Enclosing the natural occupation numbers of H₃CMg⁺

H₃CMg⁺ has C–Mg in that order along the threefold axis z, and one H in the yz plane. It has C–H = 1.10 Å, C–Mg = 2.10 Å and ∠HCMg = 106°. Ĥ is the Coulomb Hamiltonian of 6 electrons (14 more are frozen) in 10 orbitals: 2e⁴ 6a₁² of Hartree–Fock (RHF) in cc-pVDZ, and the 7 virtual combinations closest to the ANO-RCC-MB space. Its rounded integrals define a finite-basis problem, not the continuum one. Energies are in mEh, with totals counted from E(RHF) = −238.954 Eh. The Fock levels are 2e −724 (57% on C), 6a₁ −549 (57% on C), 7a₁ −215 (85% on Mg), 3e −117 (99% on Mg), 8a₁ 77 (65% on Mg), 9a₁ 465 (53% on H) and 4e 471 (57% on H). Percentages are uncertified weights of orbitals on sets of like atoms and, below, of vectors in excitations i → a of the RHF determinant (only the largest are listed).

ψ is the lowest of 2528 ¹A′ states (in Cs), and n₁ ≥ … ≥ n₁₀ are the eigenvalues of its spin-summed one-electron density matrix. Given sharp floors L under its energy and β under the next level, bound them from the energies E and occupations of trial states φ: configuration interaction truncated by excitation rank. Bounds are rounded outwards. Widths are taken from the printed bounds; other table entries, intermediate steps and diagnostics use unrounded values.

As an exception, sums of occupations come from their rounded bounds. The margin (±) from Weyl's inequality is rounded up.

The second ¹A′ level (81% 6a₁ → 7a₁), rounded down, is β = 94. A verified Cholesky factorization of Ĥ − β plus a rank-one term proves that only ψ lies below it (this step needs the whole matrix, and is not timed below). A converged Temple bound gives L ≈ −59.9811. By Eckart, the angle between φ and ψ has sin²θ ≤ (E − L)/(β − L). Half of any orbital's occupation is a probability, sin²α, and no measurement separates two states by more than their angle, so α moves by at most θ. By min–max this holds for each n_k.

CISD lies 2.7794 above L, so θ ≤ arcsin √(2.7794/153.981) ≈ 0.1348. Its n₄ = 0.0686 has α = 0.1863, so ψ's lies between 2 sin²(0.1863 − θ) and 2 sin²(0.1863 + θ), in [0.005, 0.200]. Its n₃ = 1.9259 has α = 1.3771, so ψ's lies between 2 sin²(1.3771 − θ) and 2 sin²(1.3771 + θ), in [1.791, 1.994]. Weyl's inequality with the trace distance gives only n₄ = 0.0686 ± 0.269, which does not even prove it positive. The last column divides by the uncertified true n₄ = 0.0835.
φ | dimension | ms to find φ | E − L | θ ≤ | true θ (uncertified) | n₃ of φ | of ψ | n₄ of φ | of ψ | width/n₄
RHF | 1 | <0.1 | 60.0 | 0.675 | 0.27 | 2 | [1.220, 2] | 0 | [0, 0.780] | 9.3
CISD | 136 | 4 | 2.78 | 0.135 | 0.045 | 1.9259 | [1.791, 1.994] | 0.0686 | [0.005, 0.200] | 2.3
CISDT | 604 | 99 | 2.05 | 0.116 | 0.034 | 1.9212 | [1.807, 1.986] | 0.0726 | [0.011, 0.183] | 2.1
CISDTQ | 1528 | 1800 | 0.0312 | 0.0143 | 0.0031 | 1.9103 | [1.898, 1.922] | 0.0834 | [0.072, 0.096] | 0.29
CISDTQ5 | 2268 | 7100 | 0.0115 | 0.00865 | 0.0017 | 1.9101 | [1.902, 1.918] | 0.0835 | [0.076, 0.091] | 0.18

With CISDTQ5's θ ≤ 0.00865:
occupation | φ's natural orbital | in φ | α | in ψ
n₁, n₂ | 100% 2e | 1.9795 | 1.4693 | [1.9758, 1.9829]
n₃ | 100% 6a₁ | 1.9101 | 1.3572 | [1.902, 1.918]
n₄ | 75% 7a₁ | 0.0835 | 0.2057 | [0.076, 0.091]
n₅, n₆ | 100% 4e | 0.0160 | 0.0895 | [0.0130, 0.0192]
n₇ | 96% 9a₁ | 0.0075 | 0.0614 | [0.0055, 0.0099]
n₈, n₉ | 100% 3e | 0.0035 | 0.0416 | [0.0021, 0.0051]
n₁₀ | 75% 8a₁ | 0.0010 | 0.0226 | [0.0003, 0.0020]

The weak occupations, from n₄ on, add up to [0.112, 0.152], while 6 less the others gives [0.116, 0.147]. Between 0.02 and 1.98, a common rule for choosing active orbitals, lie n₃ to n₄, and n₁ and n₂ remain undecided. Lowering L by 0.1 would widen n₄ to [0.063, 0.107], by 1 to [0.031, 0.160] and by 10 to [0, 0.387].

Varying C–Mg, with new orbitals, CISDTQ5 gives:
C–Mg | E − L | β − L | θ ≤ | n₃ of φ | of ψ | n₄ of φ | of ψ
1.80 Å | 0.00786 | 166 | 0.00688 | 1.9401 (6a₁) | [1.9353, 1.9448] | 0.0537 (7a₁) | [0.0493, 0.0583]
2.10 Å | 0.0115 | 154 | 0.00865 | 1.9101 (6a₁) | [1.902, 1.918] | 0.0835 (7a₁) | [0.076, 0.091]
2.50 Å | 0.0185 | 144 | 0.0114 | 1.8441 (6a₁) | [1.831, 1.857] | 0.1481 (7a₁) | [0.136, 0.161]
2.80 Å | 0.0239 | 141 | 0.0130 | 1.7857 (6a₁) | [1.769, 1.802] | 0.2052 (7a₁) | [0.189, 0.222]
3.40 Å | 0.0317 | 133 | 0.0155 | 1.6729 (6a₁) | [1.649, 1.696] | 0.3162 (7a₁) | [0.294, 0.340]

So n₄ rises at each step from 1.80 Å to 3.40 Å.